Relaxation rate of a kinetically constrained three-state chain

In equilibrium the sites of an infinite chain independently hold 0, 1 or 2, with probabilities 1/6, 1/2 and 1/3. Site i is redrawn at rate 1 in the surroundings 0·1, 0·2, 1·1, 2·1, 2·2 (the dot is site i), and is frozen otherwise. Bound the generator's gap Δ.

All bounds are rounded outwards (lower ones down, upper ones up). The percentage width comes from the printed bounds, as does the percentage after “at least”, which is rounded down.

Minus the generator is H = Σhᵢ, where hᵢ = g(1 − average over site i), and the rate g depends on the context, which is written with a dot for that site. A site with 1 on its right is always mobile, so that string can spread to free any site, and only constants are invariant.

On 2 free sites (in parentheses) between fixed ones, the slowest blocks of H are
0(00,01,02,11,12,20,21,22)2 (and 1 more with this spectrum): [[5,−3,−2,0,0,0,0,0], [−1,8,−2,−3,0,0,−2,0], [−1,−3,9,0,−3,0,0,−2], [0,−1,0,3,0,0,−2,0], [0,0,−1,0,3,0,0,−2], [0,0,0,0,0,5,−3,−2], [0,−1,0,−3,0,−1,7,−2], [0,0,−1,0,−3,−1,−3,8]]/6, characteristic polynomial x(x − 2)(12x² − 24x + 11)(6x² − 12x + 5)(2x² − 4x + 1), eigenvalues 0, (2 − √2)/2, (6 − √6)/6, (6 − √3)/6, (6 + √3)/6, …
1(00,01,02,10,11,12,20,21,22)1: [[5,−3,−2,0,0,0,0,0,0], [−1,8,−2,0,−3,0,0,−2,0], [−1,−3,4,0,0,0,0,0,0], [0,0,0,5,−3,−2,0,0,0], [0,−1,0,−1,6,−2,0,−2,0], [0,0,0,−1,−3,4,0,0,0], [0,0,0,0,0,0,5,−3,−2], [0,−1,0,0,−3,0,−1,7,−2], [0,0,0,0,0,0,−1,−3,4]]/6, characteristic polynomial x(x − 1)⁴(2x² − 4x + 1)², eigenvalues 0, (2 − √2)/2 (×2), 1 (×4), (2 + √2)/2 (×2)

Upper bounds. A test function Σₓe^(ikx)uₓ gives Δ ≤ f/S, its Dirichlet form over its variance, per site. Below, [w] is 1 where the string w occurs and 0 elsewhere. For u = [10] at k = π, f sums probability × rate × |change|² over one direction of each move that contributes: 1(1→0)1 1/8 × 1/6 × 1; 1(2→0)1 1/12 × 1/6 × 1. S is the Fourier sum of the covariances at all distances. The best few distinct bounds from each length of string, with k the best multiple of π/2 or π/3 for each u:
u | mean | covariance at distance 0, 1, … | k | S | f | Δ ≤
[0] | 1/6 | 5/36 | 0 | 5/36 | 5/54 | 2/3
[10] | 1/12 | 11/144, −1/144 | π | 13/144 | 5/144 | 5/13
[12] | 1/6 | 5/36, −1/36 | π | 7/36 | 7/72 | 1/2
[000] | 1/216 | 215/46656, 35/46656, 5/46656 | 0 | 295/46656 | 25/7776 | 30/59
[102] | 1/36 | 35/1296, −1/1296, −1/1296 | π/2 | 37/1296 | 5/324 | 20/37
Optimizing u on 1, 2, 3, 4, 5 sites (2, 6, 18, 54, 162 parameters, 0.08 s) gives Δ ≤ 2/3, 0.261, 0.167, 0.156, 0.154 at k = 0, π, π, π, π.

Lower bounds. Let εₘ be the least nonzero level of m consecutive terms with the worst fixed boundary. Terms more than 1 apart commute, so their products are ≥ 0, and ‖h‖ ≤ 1. Squaring the block and adding its translates, as Knabe did, then gives Δ ≥ (mεₘ − 1)/(m − 1), which no length below makes positive. More flexibly, a semidefinite program makes Σᵢⱼhᵢhⱼ/(m − |i − j|) − γΣhᵢ/m + Y⊗1 − 1⊗Y ≥ 0 on the block, where Y acts on the excited states of m − 1 terms, within each class of strings that they connect. Over all translates Y cancels and only distant products are missing, so H² ≥ γH and Δ ≥ γ.
m | largest matrix | εₘ ≥ | that boundary | unknowns in Y | γ | seconds
2 | 9 | 0.2928 | 0…2 | 15 | fails (≈ −0.33) | 0.02
3 | 27 | 0.0819 | 1…2 | 200 | fails (≈ −0.011) | 0.07
4 | 81 | 0.0819 | 1…0 | 2090 | 0.115 | 2
5 | 243 | 0.0819 | 1…0 | – | not run | 0.1

What mattered at m = 4. Each version of that inequality is limited by a worst block state (uncertified), whose products at distance 0, 1, … add up to about the best γ, in units of its energy. With Y = 0 it has 25, 50, 25, ≈0% of its energy on successive terms, whereas Y forces equal shares.
version | % of its energy in the leading contexts | products by distance | γ
Y = 0 | 1·1: 37, 2·2: 26, 2·1: 16, 0·2: 13, the rest: 8 | 1.000, −1.224, ≈0, ≈0 | none
no products beyond distance 1 | 1·1: 50, 2·2: 17, 2·1: 14, 0·2: 10, the rest: 9 | 1.000, −1.028 | none
full | 2·2: 38, 0·2: 19, 1·1: 19, 2·1: 13, the rest: 11 | 1.000, −0.931, 0.041, 0.006 | 0.115

So 0.115 ≤ Δ ≤ 0.154, a width of 25% of the upper bound. The level ε₅ ≤ 0.0820, with 25, 50, 25, ≈0, ≈0% of its energy on successive terms, lies at least 28% below Δ: the ends put it inside the bulk gap.